Dicke model of 10 qubits with a diamagnetic term

N = 10 qubits with Pauli matrices X, Y, Z couple to an untruncated mode through q = a + a† and y = ΣXᵢ/√N. In units of a's quantum,
H = a†a + ΣZᵢ + 0.25q² + 0.4qy.
Enclose the ground energy E over all spin sectors, and ⟨q²⟩.

Bounds and percentage ranges are rounded outwards (lower ends down, upper ends up), and product states' energies are rounded up. Gaps and percentage errors come from the printed numbers.

With |A|² = A†A, a†a = |a − a†|²/4 + q²/4 − 1/2, so the commuting coordinates x = (q, y) have the potential xᵀKx/4, with K = [2, 0.8; 0.8, 0]. The qubits' splitting is Δ = 2. If their total spin were an oscillator (Holstein–Primakoff), the squared frequencies would be the eigenvalues of diag(1, 2)(K + diag(0, 2)), so z² − 6z + 6.72 = 0 and z ≈ 1.49, 4.51. The unrounded roots estimate E as (Σ√z − 3)/2 − 10 ≈ −9.827831. A product state with ⟨X⟩ = 0, and each mode in its best Gaussian state, gives E ≤ −9.792893. Ritz's method on 891 permutation-symmetric states about it gives E ≤ −9.827682, a gain of C ≈ 0.0348.

From below, subtract |A|²/4 for one operator A on each mode and each qubit, as if the ground state were a Gaussian in x.
For a: A = (a − a†) + 1.373q + 0.239y. Its commutator leaves (1.373 − 1)/2 = 0.1865.
For a qubit: A = −icY + 1.418(X − y/√10) + (0.337q + 1.397y)/√10. Its own X has the weight 1.418 + (1.397 − 1.418)/10 = 1.4159, so c = 2/1.4159 ≈ 1.4125291 makes the commutator supply Z. In the sum over the group, Σ(X − y/√N)² = N − y² and its cross terms cancel, so the group costs 10(c² + 1.418²)/4 ≤ 10.014907.
Let W's rows be the linear forms in x that end each A. What is left of K is
K + diag(0, 1.418²) − WᵀW = [0.001302, 0.001064; 0.001064, 0.001994].
That is positive semidefinite, with the nonzero pivots 0.0013, 0.0011, so E ≥ 0.1865 − 10.014907 = −9.828407.

With more digits, and with parts of W left out:
restriction | lower bound | gap/C | time
no x in the mode's A (adiabatic) | −10.501 | 19 | 10 ms
W diagonal | −10.171 | 9.9 | 10 ms
no q in the qubits' A | −9.876 | 1.4 | 10 ms
no y in the mode's A | −9.852 | 0.70 | 10 ms
no restriction | −9.827732 | 0.0014 | 10 ms
The oscillator estimate is too low by 0.28% to 0.43% of C.

Re-optimized squares give H + 0.01q² ≥ −9.820176 and H − 0.01q² ≥ −9.835378. Subtracting E ≤ −9.827682 and dividing shows 0.7506 ≤ ⟨q²⟩ ≤ 0.7696 in the ground state, where a's vacuum has 1.

With one thing changed, and C taken afresh in each row:
change | product state's energy (⟨X⟩ = 0) | oscillator estimate | E | gap/C
mode–qubit couplings × 0.25 | −9.7928932 | −9.7949708 | [−9.7949709, −9.7949702] | 3.4e-4
× 0.5 | −9.7928932 | −9.8012826 | [−9.8012778, −9.8012747] | 3.7e-4
× 0.75 | −9.792893 | −9.812080 | [−9.812052, −9.812037] | 7.8e-4
× 1.5 | −9.79289 | −9.87785 | [−9.87717, −9.87679] | 0.0045
× 2 | −9.7928 | −9.9675 | [−9.9636, −9.9611] | 0.015
each N × 4 | −39.792893 | −39.827831 | [−39.827807, −39.827793] | 4.0e-4
each N × 20 | −199.7928932 | −199.8278313 | [−199.8278273, −199.8278237] | 1.0e-4